The mixture A₆B₄ in a one-dimensional trap, with contact forces

Six bosons A of mass 2 and four bosons B of mass 3 move in ℝ, each with p²/2m + ½mx² (ħ = ω = 1). A pair at distance r has V = 0.25δ(r) for AA, V = −0.5δ(r) for AB and V = 0.5δ(r) for BB. E is the ground-state energy.

Bounds, including those on the pairs' levels, are rounded outwards (lower ones down, upper ones up). The gap and percentages come from the printed numbers.

The total mass is 12 + 12 = 24. Post's identity makes H − 1/2 a sum of pair terms ½wp² + ½kr² + V, with k = mm′/24 and w = (m + m′)²/(24mm′). For gδ(r) the lowest level is η√(wk), where 2Γ(¾ − η/2)/Γ(¼ − η/2) = −γ and γ = g/(w³k)^¼.
pair | number | k | w | √(wk) | γ | η | level ≥
AA | 15 | 1/6 | 1/6 | 0.1667 | 1.500 | 1.0039 | 0.1673
AB | 24 | 1/4 | 25/144 | 0.208333 | −2.6290683 | −3.420976 | −0.7128
BB | 6 | 3/8 | 1/6 | 0.2500 | 2.4495 | 1.1381 | 0.2845
So E ≥ 0.5 + 15 × 0.1673 − 24 × 0.7128 + 6 × 0.2845 = −12.3907.

The internal kinetic energy of A₆ and B₄ can be reshared, since any normalized mix of pᵢ − P/N, pⱼ − P′/N′ and two species' relative momentum is conjugate to r, with P and P′ their total momenta. A share s from N bosons of total mass M gives like pairs w = 4s/M, and n unlike pairs √w = Σ√(s(N − 1)²/Mn) + √((M + M′)²/24MM′n). A gives 0.08 (was 1/2) to AA and 0.92 (was 1/2) to AB; B gives 0.9 (was 1/2) to AB and 0.1 (was 1/2) to BB (50 ms to optimize).
pair | w, rounded down | √(wk) | γ | η | level ≥
AA | 0.08 × 1/3 ≥ 0.026666 | 0.06667 | 5.9294 | 1.3248 | 0.0883
AB | [√(0.92 × 25/288) + √(0.9 × 1/32) + √(1/144)]² ≥ 0.28476 | 0.2668 | −1.81395 | −1.5771 | −0.4208
BB | 0.1 × 1/3 ≥ 0.033333 | 0.1118 | 8.190 | 1.3697 | 0.1531
Now E ≥ 0.5 + 15 × 0.0883 − 24 × 0.4208 + 6 × 0.1531 = −7.3561.

From above take exp(−½Σar²), with a = 0.074 for AA, 0.67 for AB and 0.022 for BB. A pair has ⟨r²⟩ = (1/2)R and ⟨δ⟩ = 1/√(πR), where R is its resistance in a network of conductances a. Modes within A have stiffness 6 × 0.074 + 4 × 0.67 = 3.124 and within B have stiffness 6 × 0.67 + 4 × 0.022 = 4.108. Energies are rounded up.
pair | R | (1/4)a(1/m + 1/m′) | (1/4)kR | ⟨V⟩ | all such pairs
AA | 2/3.124 ≈ 0.6402 | 0.0185 | 0.0267 | 0.1763 | 3.3225
AB | (5/6)/3.124 + (3/4)/4.108 + 1/16.08 ≈ 0.5115 | 0.1396 | 0.0320 | −0.3944 | −5.3472
BB | 2/4.108 ≈ 0.4869 | 0.0037 | 0.0457 | 0.4043 | 2.7222
With the centre of mass, E ≤ 1.1975.

So −7.3561 ≤ E ≤ 1.1975. The gap 8.5536 is 59% of the trial state's Σ|⟨V⟩| = 14.5, and resharing closed 37% of Post's. Gaussians of the unrounded widths overshoot the reshared levels by totals of 1.8767 for AA, 4.7418 for AB and 1.8841 for BB, leaving 0.0510 for the trial state's extra kinetic energy and rounding. Attraction wins, as E is below the free 5. Without the trap this state has internal energy −0.745 or less, so some of the atoms bind by themselves.

Changing only AB gives:
V for AB | A's share to AB | Post | reshared | upper
0.5δ(r) | 0.59 | 10.495 | 10.517 | 14.273
−0.25δ(r) | 0.77 | 0.953 | 1.666 | 5.352
−δ(r) | 0.987 | −64.361 | −37.854 | −12.293